Three spinless fermions on a ring with a sideways force

Three spinless fermions (ħ = m = 1) move in the continuum on a ring of circumference 16, with −8 ≤ x ≤ 8, in the potential v(x) = −0.5 cos(πx/8). They have the Gaussian repulsion w(r) = 2 exp(−4r²) along the chord r = (16/π)|sin(πΔx/16)|. E is the lowest level without flux. What does a flux Φ of half a quantum do?

Bounds, including those on one-particle levels, are rounded outwards (lower ones down, upper ones up). Gaps come from the printed numbers.

The lowest one-particle levels are:
Φ | orbital | free wavenumber | energy to first order in v | certified at least
0 | 1 | 0 | 0 + 0 | −0.3662
0 | 2, 3 | ±(1/8)π | 0.0771 + 0 ± 0 | −0.1094, 0.1225
0 | 4, 5 | ±(1/4)π | 0.3084 + 0 ± 0 | 0.3340, 0.4591
0 | 6, 7 | ±(3/8)π | 0.6940 + 0 ± 0 | 0.7385, 0.7475
½ | 1, 2 | ±(1/16)π | 0.0193 + 0 ± 0.2500 | −0.3662, −0.1095
½ | 3, 4 | ±(3/16)π | 0.1735 + 0 ± 0 | 0.1241, 0.3181
Dropping w gives E ≥ −0.3662 − 0.1094 + 0.1225 = −0.3531.

A preliminary trial state gives E ≤ −0.32. Bazley's inequality w ≥ P[P(w + c)⁻¹P]⁻¹P − c holds for any projection P and shift c > 0. If P keeps the orbital products with energy under the cutoff −0.32 + 3c, all others stay at or above −0.32, and a finite matrix gives the bound. Projected singly, the pairs in the orbitals (1,2,3), even or odd under exchange, would trade means for harmonic means:
pair | number | ⟨w⟩ | 1/⟨1/(w + 0.05)⟩ − 0.05
(1,2) odd | 1 | 0.176 − 0.165 ≈ 0.011 | 0.002
(1,3) odd | 1 | 0.117 − 0.108 ≈ 0.009 | 0.001
(2,3) odd | 1 | 0.1447 − 0.1324 ≈ 0.0123 | 0.0017
First order is about −0.3531 + 0.011 + 0.009 + 0.0123 ≈ −0.321. The cutoff −0.17 keeps one state and gives −0.349. The best trial state's main configurations in the first eight orbitals have these uncertified weights.
orbitals | energy | in that matrix's lowest state | in the best trial state
(1,2,3) | −0.3662 − 0.1094 + 0.1225 = −0.3531 | 1.0000 | 0.9965
(1,3,4) | −0.3662 + 0.1225 + 0.3340 = 0.0903 | left out | 0.0014
(1,2,5) | −0.3662 − 0.1094 + 0.4591 = −0.0165 | left out | 0.0010
(1,2,7) | −0.3662 − 0.1094 + 0.7475 = 0.2719 | left out | 0.0002
all others | – | under 0.0005 | 0.0009

Rayleigh–Ritz gives upper bounds, and gaps are relative to w's effect, 0.0289.
c | cutoff | states | lower | upper | gap | time
0.05 | −0.17 | 1 | −0.349 | −0.320 | 100% | 50 ms
0.15 | 0.13 | 4 | −0.344 | −0.321 | 80% | 60 ms
0.3 | 0.58 | 12 | −0.340 | −0.322 | 62% | 60 ms
0.7 | 1.78 | 57 | −0.335 | −0.322 | 45% | 50 ms
1.5 | 4.18 | 227 | −0.3297 | −0.3235 | 21% | 0.096 s
3 | 8.68 | 721 | −0.3267 | −0.3242 | 8.7% | 0.44 s
So −0.3267 ≤ E ≤ −0.3242. The trial state has ⟨Σw⟩ ≈ 0.0255 and largest natural occupations 1.000, 0.999, 0.999, 0.001.

The same method encloses the other state.
state | bound without w | main orbitals and weight | lower | upper | minus E
lowest level at Φ = ½ | −0.3516 | (1,2,3), over 99% | −0.3249 | −0.3223 | [−0.0007, 0.0044]
These enclosures do not resolve the ground state's shift.

Other repulsions give:
w | ground state at Φ = 0 | at Φ = ½ | shift
0.2 exp(−4r²) | [−0.34989, −0.34981] | [−0.34832, −0.34824] | [0.00149, 0.00165]
0.5 exp(−4r²) | [−0.34554, −0.34512] | [−0.34393, −0.34350] | [0.00119, 0.00204]
exp(−4r²) | [−0.3391, −0.3376] | [−0.3374, −0.3359] | [0.0002, 0.0032]
3 exp(−4r²) | [−0.3192, −0.3115] | [−0.3174, −0.3093] | [−0.0059, 0.0099]